Pair creation of bosons on a pentagon

The a are boson annihilation operators. Enclose the lowest eigenvalue E₀ of
  (a) H = 7a₁†a₁ + 6a₂†a₂ + 7a₃†a₃ + 6a₄†a₄ + 6a₅†a₅ + (2a₁a₂ + 2a₁a₅ + 2a₂a₃ + 2a₃a₄ + 2a₄a₅ + h.c.)
  (b) H = 11a₁†a₁ + 11a₂†a₂ + 11a₃†a₃ + 11a₄†a₄ + 11a₅†a₅ + (4a₁a₂ + 4a₁a₅ + 4a₂a₃ + 4a₃a₄ + 4a₄a₅ + h.c.)

Bounds are rounded outwards (lower ones down, upper ones up). Percentages come from the rounded numbers as printed.

(a) Write |A|² for A†A, and share each pair term between the squares of its two sites:
  |6a₁ + a₂† + a₅†|² = 2 + 36a₁†a₁ + a₂†a₂ + a₅†a₅ + (6a₁a₂ + 6a₁a₅ + a₅†a₂ + h.c.)
  |a₁† + 5a₂ + a₃†|² = 2 + a₁†a₁ + 25a₂†a₂ + a₃†a₃ + (5a₁a₂ + a₃†a₁ + 5a₂a₃ + h.c.)
  |a₂† + 6a₃ + a₄†|² = 2 + a₂†a₂ + 36a₃†a₃ + a₄†a₄ + (6a₂a₃ + a₄†a₂ + 6a₃a₄ + h.c.)
  |a₃† + 5a₄ + a₅†|² = 2 + a₃†a₃ + 25a₄†a₄ + a₅†a₅ + (5a₃a₄ + a₅†a₃ + 5a₄a₅ + h.c.)
  |a₁† + a₄† + 5a₅|² = 2 + a₁†a₁ + a₄†a₄ + 25a₅†a₅ + (a₄†a₁ + 5a₁a₅ + 5a₄a₅ + h.c.)
Subtracting these from H with weights 1/6, 1/5, 1/6, 1/5, 1/5 leaves R, where
  30R = −56 + 18a₁†a₁ + 20a₂†a₂ + 18a₃†a₃ + 19a₄†a₄ + 19a₅†a₅ − (6a₃†a₁ + 6a₄†a₁ + 5a₄†a₂ + 5a₅†a₂ + 6a₅†a₃ + h.c.).
Its quadratic part is diagonally dominant, hence nonnegative, so E₀ ≥ −28/15 ≥ −1.8667.

For an upper bound, take (7 − a₁†a₂† − a₁†a₅† − a₂†a₃† − a₃†a₄† − a₄†a₅†)|0⟩. With amplitudes v₀ and vᵢⱼ, pair couplings g and frequencies ω, the energy is 2v₀Σ gᵢⱼvᵢⱼ + Σ (ωᵢ + ωⱼ)vᵢⱼ² over the squared norm. So ⟨H⟩ = [14·(−10) + 13 + 13 + 13 + 13 + 12]/54 = −38/27 ≤ −1.4074.

Hence −1.8667 ≤ E₀ ≤ −1.4074, a gap of 33% of the trial energy's depth below the vacuum (at 0). Numerically (uncertified) E₀ ≈ −1.7033, so the upper bound has 64% of the slack.

(b) Take
  |9a₁ + 2a₂† + 2a₅†|² = 8 + 81a₁†a₁ + 4a₂†a₂ + 4a₅†a₅ + (18a₁a₂ + 18a₁a₅ + 4a₅†a₂ + h.c.)
  |2a₁† + 9a₂ + 2a₃†|² = 8 + 4a₁†a₁ + 81a₂†a₂ + 4a₃†a₃ + (18a₁a₂ + 4a₃†a₁ + 18a₂a₃ + h.c.)
  |2a₂† + 9a₃ + 2a₄†|² = 8 + 4a₂†a₂ + 81a₃†a₃ + 4a₄†a₄ + (18a₂a₃ + 4a₄†a₂ + 18a₃a₄ + h.c.)
  |2a₃† + 9a₄ + 2a₅†|² = 8 + 4a₃†a₃ + 81a₄†a₄ + 4a₅†a₅ + (18a₃a₄ + 4a₅†a₃ + 18a₄a₅ + h.c.)
  |2a₁† + 2a₄† + 9a₅|² = 8 + 4a₁†a₁ + 4a₄†a₄ + 81a₅†a₅ + (4a₄†a₁ + 18a₁a₅ + 18a₄a₅ + h.c.)
Subtracting these from H with weights 1/9, 1/9, 1/9, 1/9, 1/9 leaves R, where
  9R = −40 + 10a₁†a₁ + 10a₂†a₂ + 10a₃†a₃ + 10a₄†a₄ + 10a₅†a₅ − (4a₃†a₁ + 4a₄†a₁ + 4a₄†a₂ + 4a₅†a₂ + 4a₅†a₃ + h.c.).
Its quadratic part is diagonally dominant, hence nonnegative, so E₀ ≥ −40/9 ≥ −4.4445.

For an upper bound, take (13 − 2a₁†a₂† − 2a₁†a₅† − 2a₂†a₃† − 2a₃†a₄† − 2a₄†a₅†)|0⟩. So ⟨H⟩ = [26·(−40) + 22·4 + 22·4 + 22·4 + 22·4 + 22·4]/189 = −200/63 ≤ −3.1746.

Hence −4.4445 ≤ E₀ ≤ −3.1746, a gap of 40% of the trial energy's depth below the vacuum (at 0). Numerically E₀ ≈ −4.1120, so the upper bound has 74% of the slack.